Exactly solvable pieces for the spin-3/2 Heisenberg model on the body-centred cubic lattice

Spins 3/2 sit on the infinite body-centred cubic lattice. Its 3D cell has one site (A), and A(1,0,0) is A shifted by (1,0,0) cells. Each cell's four bonds are equivalent, with J = 1: A–A(1,0,0), A–A(0,1,0), A–A(0,0,1), A–A(1,1,1).
H = Σ J Sᵢ·Sⱼ counts each bond once, with ħ = 1. Bound the ground-state energy per site, e.

Decimal bounds are rounded outwards (lower ones down, upper ones up). Gaps and percentages come from the printed numbers.

Let c be the mean of ⟨S·S⟩ over the bonds. There are 4 bonds per site, so e = 4c. An operator inequality on a small piece, averaged over its symmetry copies, constrains c in any state. Minimizing e under such constraints gives a lower bound. A piece's sites are numbered as listed, and a sum of spins shares its letter with its quantum number.

Single bonds allow −15/4 ≤ c ≤ 9/4, so e ≥ −15, with the optimum c = −15/4.

Stars.
(a) On the eight-arm star {A, A(1,0,0), A(−1,0,0), A(0,1,0), A(0,−1,0), A(0,0,1), A(0,0,−1), A(1,1,1), A(−1,−1,−1)}, K = S₂+…+S₉ and T = S₁+K give S₁·K = (1/2)T(T+1) − (1/2)K(K+1) − 15/8, with minimum −39/2 at (K, T) = (12, 21/2) (next −18 at (11, 19/2), then −33/2 at (10, 17/2)). Its eight bonds give 8c ≥ −39/2, which the last optimum's −30 violates.
By (a), e = (1/2)(8c) ≥ −39/4, now at c = −39/16.

Complete multipartite pieces.
(b) On the complete bipartite graph of 2 + 4 sites {A, A(1,1,0), A(1,0,0), A(0,1,0), A(0,0,−1), A(1,1,1)}, K = S₁+S₂, L = S₃+S₄+S₅+S₆ and T = K+L give K·L = (1/2)T(T+1) − (1/2)L(L+1) − (1/2)K(K+1), with minimum −21 at (K, L, T) = (3, 6, 3) (next −18 at (3, 5, 2)). Its eight bonds give 8c ≥ −21, which the last optimum's −39/2 satisfies.
They gain nothing, as c = −39/16 still satisfies the one inequality kept for these pieces.

Trial states give upper bounds.
Put A up, reversing with each step along the first, second or third axis. Then 4 of 4 bonds are antiparallel, so c = −9/4 and e ≤ −9.
On each antiparallel bond, with i up and j down, now apply exp(−2iθ SˣᵢSʸⱼ), and write s = sin θ, u = cos θ. These gates commute, and a partner of spin S shortens a site's mean spin by u^(2S). Summing 2S over a site's partners gives m = 24. With g = uᵐ⁻¹, a gated bond's ⟨S·S⟩ is multiplied by gᵢgⱼ + s(gᵢ + gⱼ):
  c = −(9/4)u⁴⁶ − (9/2)su²³
At s = 0.04, c ≈ −2.34536 and e ≤ −9.3814.

Each row keeps the pieces above it, except in the last column. Gaps run from the exact fractions above to the −9.3814 of the gated state, relative to its magnitude.
pieces added | inequalities kept for these pieces (the strongest for each left side) | e ≥ | gap | e ≥ from these and single bonds
single bonds | 2 | −15.0000 | 60% | −15.0000
stars | 1 | −9.7500 | 3.9% | −9.7500
complete multipartite pieces | 1 | −9.7500 | 3.9% | −10.5000
The last column also rests on:
  for complete multipartite pieces, e = (1/2)(8c) ≥ −21/2

So −9.7500 ≤ e ≤ −9.3814.